Delsarte–Yudin and Cohn–Woo three-point bounds for 40 particles on the sphere S⁴ with the Gaussian core exp(−2r²)

N = 40 classical particles lie on the unit sphere in ℝ⁵, and r is the chord between two. The energy E sums exp(−2r²) over all 780 pairs, and E₀ is its minimum.

Bounds are rounded outwards (lower ones down, upper ones up). The percentages that pairs and triples leave or close come from the printed bounds, and shares of the slack are rounded so that they add up.

With t = x·y = 1 − r²/2, a pair has f(t) = exp(4t − 4). The zonal polynomials of S⁴ are P₁ = t, P₂ = (5t² − 1)/4, P₃ = (7t³ − 3t)/4, P₄ = (21t⁴ − 14t² + 1)/8, P₅ = (33t⁵ − 30t³ + 5t)/8, P₆ = (429t⁶ − 495t⁴ + 135t² − 5)/64, … By the addition theorem, each structure factor S_k = 1 + (1/20) Σ_pairs P_k(t) is a sum of squares. For h = Σ c_k P_k,
E = 800 c₀ − 20 h(1) + Σ_pairs (f − h) + 20 Σ_(k≥1) c_k S_k,
so E₀ ≥ 800 c₀ − 20 h(1) if h ≤ f and c₁, c₂, … ≥ 0.

Where should h touch f? The uniform moments are ⟨t^j⟩ = 0, 1/5, 0, 3/35, 0, 1/21, … If S₁ to S_m vanished, a particle's 39 partners would have Σ t^j = 40⟨t^j⟩ − 1 = −1, 7, −1, 17/7, −1, 19/21, … up to j = m. Rule m, the Gauss or Radau quadrature for these sums, puts w partners at each root t of a polynomial. As f's derivatives are nonnegative, its Hermite interpolant there is an h ≤ f. Each has c_k ≥ 0, and proves E₀ ≥ 20 Σ w f. The last column is the rule's own 1 + Σ w P_(m+1)(t), which no real configuration can make negative. All entries are calculated from the unrounded t and w.
m | polynomial | t (w) | f(t) | lower bound | S_(m+1)
1 | 39t + 1 | −1/39 (39) | 0.01653 | 12.8 | −8.7
2 | (t + 1)(19t − 3) | −1 (6.18), 3/19 (32.82) | 0.0003355, 0.03444 | 22.6 | −8.8
3 | 17t² + 2t − 3 | −0.483 (17.97), 0.365 (21.03) | 0.002653, 0.07898 | 34.16 | −2.8
4 | (t + 1)(21t² − 2t − 3) | −1 (1.6), −1/3 (20.25), 3/7 (17.15) | 0.0003355, 0.004828, 0.1017 | 36.849 | −1.8
5 | 14t³ + 7t² − 4t − 1 | −0.753 (5.36), −0.206 (18.66), 0.460 (14.98) | 0.0008996, 0.008026, 0.1152 | 37.596 | 1.5
At m = 6, the rule has a root outside (−1, 1). Rule 5 has S₇ = 3.6, S₈ = 0.29, S₉ = −0.79, S₁₀ = 1.5, S₁₁ = 1.2. Imposing S_k ≥ 0 up to k = 20 gives 37.640.

For an explicit h of degree 5, round the nodes to −0.75, −0.75, −0.2, −0.2, 0.45, 0.45 (doubled where h is tangent). Calculated unrounded and shown to 6 decimals, f's divided differences are
order 0: 0.000912, 0.000912, 0.00823, 0.00823, 0.110803, 0.110803
order 1: 0.003648, 0.013305, 0.032919, 0.157805, 0.443213
order 2: 0.017559, 0.035661, 0.192133, 0.439088
order 3: 0.032913, 0.130393, 0.379932
order 4: 0.081233, 0.207949
order 5: 0.105596
h = 0.000912 + 0.003648(t + 0.75) + 0.017559(t + 0.75)² + 0.032913(t + 0.75)²(t + 0.2) + 0.081233(t + 0.75)²(t + 0.2)² + 0.105596(t + 0.75)²(t + 0.2)²(t − 0.45)
= 0.017986 + 0.070359t + 0.144148t² + 0.223951t³ + 0.234348t⁴ + 0.105596t⁵
= 0.066903 + 0.19148 P₁ + 0.240304 P₂ + 0.182827 P₃ + 0.089276 P₄ + 0.025599 P₅.
Here f − h = (t + 0.75)²(t + 0.2)²(t − 0.45)² f⁽⁶⁾(ξ)/720 ≥ 0, h(1) = 0.79639 and E₀ ≥ 37.59.

Could real particles follow rule 5? Call its shells A, B, C. The polynomials ℓ_a = Σ ℓ_ak P_k that are 1 on shell a and 0 on the others are 0.1585 − 0.3818 P₁ + 1.2054 P₂, 0.4015 − 0.8062 P₁ − 2.1957 P₂, 0.44 + 1.188 P₁ + 0.9904 P₂. Sums of their products would be uniform averages, so a pair in shell c, at t, would carry 40 Σ ℓ_ak ℓ_bk P_k(t)/n_k − ℓ_a(1)δ_bc − ℓ_b(1)δ_ac triangles with the other sides a and b, where n_k = 1, 5, 14 counts harmonics. The table uses the unrounded t and ℓ, and takes each triangle on one of its sides.
ab on c | Gram determinant | count
AA on A | −1.558 | 0.07
AB on A | −0.412 | −0.184
AC on A | 0.175 | 4.472
BB on A | 0.283 | 8.862
BC on A | 0.321 | 9.984
CC on A | −0.309 | 0.524
BB on B | 0.855 | 7.867
BC on B | 0.743 | 7.252
CC on B | 0.448 | 4.862
CC on C | 0.56 | 7.735
The count is negative for AB on A. The count is positive, although a negative determinant forbids the triangle, for AA on A and CC on A.

For three distinct particles x, y, z let u = x·y, v = x·z, p = y·z − uv and q = (1 − u²)(1 − v²). The zonal polynomials of the azimuths about x become Q₀ = 1, Q₁ = p, Q₂ = (4p² − q)/3, Q₃ = 2p³ − pq, Q₄ = (16p⁴ − 12p²q + q²)/5, Q₅ = (16p⁵ − 16p³q + 3pq²)/3, … Averaged over triples, M_k[i, j] = 38⟨u^i v^j Q_k⟩ + ⟨u^(i+j) (1 − u²)^k⟩ is positive semidefinite, by the same addition theorem, and the Gram determinant requires q ≥ p². A semidefinite program adds this up to total degree D, and interval arithmetic verifies its bound.
D | moments | nearest shells t (w) with w > 0.06, uncertified | lower bound | seconds
10 | 66 | −0.79 (4.2), −0.35 (8.8), −0.12 (11.5), 0.46 (14.5) | 37.641 | 1.9
12 | 101 | −0.79 (4), −0.39 (6.8), −0.15 (13.2), 0.29 (1), 0.47 (13.9) | 37.653 | 1.2
14 | 146 | …, −0.53 (3.3), −0.3 (6.1), −0.14 (11.5), 0.42 (6.9), 0.49 (8) | 37.674 | 3.8
16 | 203 | …, −0.6 (2.8), −0.31 (9), −0.1 (9.7), 0.44 (12.1), 0.53 (2.7) | 37.696 | 13
At D = 14 and 16 the partners aren't all resolved into sharp shells. Each t is a group's mean, and the rms spread about the means is 0.03 and 0.03.

The best of 1000 numerical descents has, numerically, 3 kinds of site (16 + 16 + 8), with t from −1 to 0.570. Its verified energy gives 37.696 ≤ E₀ ≤ 37.802. Random positions average 54.87, so the correlation energy (the amount that the upper bound saves) is 17.07. Pairs alone leave 0.95% of the correlation energy. Triples close 0.6% of that at D = 10, 8.0% at D = 12, 21.0% at D = 14 and 34.6% at D = 16, leaving 0.62%.

At D = 14 the gain over pairs (uncertified) falls to 90% without M₀, 15% without M₁, 27% without M₂, 51% without M₃ and 88% without M₅. It stays above 95% without any one of q ≥ p² and M₄. These tests don't cover the other constraints. At D = 16, S₁ to S₉ are 0, 0.00024, 0, 0.00095, 0.00020, 1.9, 2.7, 0.43, 0.14 in the relaxed optimum (where 0 means under 10⁻⁴) and 0, 0.0010, 0, 0.021, 5.4×10⁻⁵, 2.2, 2.0, 1.0, 0.17 in the trial. On the trial, the certificate's slack comes from M₃ (23%), M₄ (20%), penalized triangles (20%), M₀ (14%), M₂ (10%), M₅ (7%) and smaller terms (6%).